Temple and Schur bounds for Fe₃Ni₂ as an open chain of 5

Sites 1, 3, 5 are Fe³⁺ (s = 5/2); sites 2, 4 are Ni²⁺ (s = 1). H = Σ J Sᵢ·Sⱼ over 4 bonds (model values, cm⁻¹):
J = 40 on 1–2
J = 34 on 4–5
J = 30 on 2–3, 3–4
Bound E(S), the lowest energy of total spin S, and find the ground state's spin.

Bounds are rounded outwards (lower ones down, upper ones up), and the squared elements w and the terms of Schur's sum are rounded up. Errors and differences come from the printed numbers.

With S(…) summing spins, H is H₀ = 40 S₁·S₂ + 30 S(3,5)·S₄ plus V = 30 S₂·S₃ + 4 S₄·S₅. If S(1,2), S(3,5) and S(3,4,5) have spins a, b and c, H₀ has Kambe's levels ε = 20 a(a+1) − 15 b(b+1) + 15 c(c+1) − 245. Piece by piece,
  30 S₂·S₃ ≥ −30×1×(5/2 + 1) = −105
  4 S₄·S₅ ≥ −4×1×(5/2 + 1) = −14
So V ≥ −105 − 14 = −119.

By Weyl, a sector's nth level is at least its nth ε − 119; ρ is this bound for n = 2. Its first Kambe state has ⟨H⟩ = η ≥ E, where each bond of V adds J × projection factors × the dot product of the groups it joins. V's squared elements w to other states follow from 6j symbols, and only nonzero ones are listed. Temple gives E ≥ η − Σw/(ρ − η) if η < ρ. The Schur complement gives E ≥ L if L < ρ and Σ w/(ε − 119 − L) ≤ η − L.

S = 11/2, 27 multiplets: (a, b, c) = (3/2, 5, 4) at ε = −320, (5/2, 5, 4) at −220, (5/2, 4, 3) at −190, (3/2, 4, 4) at −170, …
  η = −320 + 30×(−2/5)×(3/5)×6 + 4×(1/2)×(−6) = −375.2, and ρ = −339.
  To (5/2, 5, 4) at −220: w = 30²×2184/625 < 3145
  To (5/2, 4, 3) at −190: w = 30²×539/486 < 998.2
  To (3/2, 4, 4) at −170: w = (3×30 + 25×4)²×11/5625 < 70.6
  To (3/2, 5, 5) at −170: w = 30²×1053/13750 < 68.93
  To (5/2, 4, 4) at −70: w = 30²×1001/33750 < 26.7
  To (5/2, 5, 5) at −70: w = 30²×637/13750 < 41.7
  To (3/2, 4, 5) at −20: w = 30²×13/82500 < 0.1419
  To (5/2, 4, 5) at 80: w = 30²×637/6682500 < 0.0858
  Temple: E ≥ −375.2 − 4351.3577/36.2 ≥ −495.5, worse than Weyl's −439.
  Schur: L = −422.9 works, as 3145/83.9 + 998.2/113.9 + 70.6/133.9 + 68.93/133.9 + 26.7/233.9 + 41.7/233.9 + 0.1419/283.9 + 0.0858/383.9 ≤ 37.49 + 8.77 + 0.53 + 0.52 + 0.12 + 0.18 + 0.01 + 0.01 = 47.63 ≤ 47.7.

S = 9/2, 36 multiplets: (a, b, c) = (3/2, 5, 4) at ε = −320, (3/2, 4, 3) at −290, (5/2, 5, 4) at −220, (5/2, 4, 3) at −190, …
  η = −320 + 30×(−2/5)×(3/5)×(1/2) + 4×(1/2)×(−6) = −335.6, and ρ = −409.
  To (3/2, 4, 3) at −290: w = 30²×847/2160 < 353
  To (5/2, 5, 4) at −220: w = 30²×2646/625 < 3811
  To (5/2, 4, 3) at −190: w = 30²×539/1080 < 449.2
  To (3/2, 4, 4) at −170: w = (30 + 100×4)²×11/90000 < 22.6
  To (3/2, 5, 5) at −170: w = 30²×576/6875 < 75.41
  To (5/2, 4, 4) at −70: w = 30²×539/15000 = 32.34
  To (5/2, 5, 5) at −70: w = 30²×819/6875 < 107.3
  To (3/2, 4, 5) at −20: w = 30²×32/185625 < 0.1552
  To (5/2, 4, 5) at 80: w = 30²×91/371250 < 0.2207
  Temple fails, as η ≥ ρ.
  Schur: L = −420.1 works, as 353/11.1 + 3811/81.1 + 449.2/111.1 + 22.6/131.1 + 75.41/131.1 + 32.34/231.1 + 107.3/231.1 + 0.1552/281.1 + 0.2207/381.1 ≤ 31.81 + 47 + 4.05 + 0.18 + 0.58 + 0.14 + 0.47 + 0.01 + 0.01 = 84.25 ≤ 84.5.

S = 7/2, 42 multiplets: (a, b, c) = (3/2, 5, 4) at ε = −320, (3/2, 4, 3) at −290, (3/2, 3, 2) at −260, (5/2, 5, 4) at −220, …
  η = −320 + 30×(−2/5)×(3/5)×(−4) + 4×(1/2)×(−6) = −303.2, and ρ = −409.
  To (3/2, 4, 3) at −290: w = 30²×11/27 < 366.7
  To (5/2, 5, 4) at −220: w = 30²×2079/625 < 2994
  To (5/2, 4, 3) at −190: w = 30²×77/432 < 160.5
  To (3/2, 4, 4) at −170: w = (2×30 − 25×4)²×11/5625 < 3.129
  To (3/2, 5, 5) at −170: w = 30²×63/1250 = 45.36
  To (5/2, 4, 4) at −70: w = 30²×847/30000 = 25.41
  To (5/2, 5, 5) at −70: w = 30²×126/625 = 181.44
  To (3/2, 4, 5) at −20: w = 30²×7/67500 < 0.09334
  To (5/2, 4, 5) at 80: w = 30²×7/16875 < 0.3734
  Temple fails, as η ≥ ρ.
  Schur: L = −414.4 works, as 366.7/5.4 + 2994/75.4 + 160.5/105.4 + 3.129/125.4 + 45.36/125.4 + 25.41/225.4 + 181.44/225.4 + 0.09334/275.4 + 0.3734/375.4 ≤ 67.91 + 39.71 + 1.53 + 0.03 + 0.37 + 0.12 + 0.81 + 0.01 + 0.01 = 110.5 ≤ 111.2.

S = 5/2, 42 multiplets: (a, b, c) = (3/2, 5, 4) at ε = −320, (3/2, 4, 3) at −290, (3/2, 3, 2) at −260, (3/2, 2, 1) at −230, …
  η = −320 + 30×(−2/5)×(3/5)×(−15/2) + 4×(1/2)×(−6) = −278, and ρ = −409.
  To (3/2, 4, 3) at −290: w = 30²×11/48 = 206.25
  To (5/2, 5, 4) at −220: w = 30²×42/25 = 1512
  To (5/2, 4, 3) at −190: w = 30²×77/1944 < 35.65
  To (3/2, 4, 4) at −170: w = (3×30 − 20×4)²×11/3600 < 0.3056
  To (5/2, 4, 4) at −70: w = 30²×77/5400 < 12.84
  To (5/2, 5, 5) at −70: w = 30²×7/25 = 252
  To (5/2, 4, 5) at 80: w = 30²×7/12150 < 0.5186
  Temple fails, as η ≥ ρ.
  Schur: L = −410.9 works, as 206.25/1.9 + 1512/71.9 + 35.65/101.9 + 0.3056/121.9 + 12.84/221.9 + 252/221.9 + 0.5186/371.9 ≤ 108.56 + 21.03 + 0.35 + 0.01 + 0.06 + 1.14 + 0.01 = 131.16 ≤ 132.9.

Diagonalization certifies −400.678 ≤ E(11/2) ≤ −400.677. Errors from that upper end, relative to η − E ≈ −375.2 + 400.677 = 25.477, with Schur and Ritz keeping the lowest Kambe states exactly:
  Weyl: ≥ −439 (150%)
  Temple: ≥ −495.5 (372%)
  1 state: ≥ −422.9 (87%), ≤ −375.2 (100%)
  2 states: ≥ −407.3 (26%), ≤ −393.8 (27%)
  3 states: ≥ −401.50 (3.2%), ≤ −398.6 (8.2%)
  5 states: ≥ −401.39 (2.8%), ≤ −399.0 (6.6%)
  9 states: ≥ −400.99 (1.2%), ≤ −400.04 (2.5%)
  16 states: ≥ −400.687 (0.039%), ≤ −400.632 (0.18%)
Second-order perturbation theory, −375.2 − 3145/100 − 998.2/130 − 70.6/150 − 68.93/150 − 26.7/250 − 41.7/250 − 0.1419/300 − 0.0858/400 ≈ −415.5, is too low by 58% of η − E.

For other spins Weyl gives E(3/2) ≥ −409 from (3/2, 4, 3), E(1/2) ≥ −379 from (3/2, 3, 2), E(13/2) ≥ −339 from (5/2, 5, 4), and no less for the rest. Schur improves that to E(3/2) ≥ −382.7. That leaves S = 5/2, 7/2, 9/2 and 11/2 open. With every sector diagonalized, E(11/2) ≤ −400.677 and any other spin has E ≥ −382.46, so 11/2 is lowest, by at least 18.217 cm⁻¹.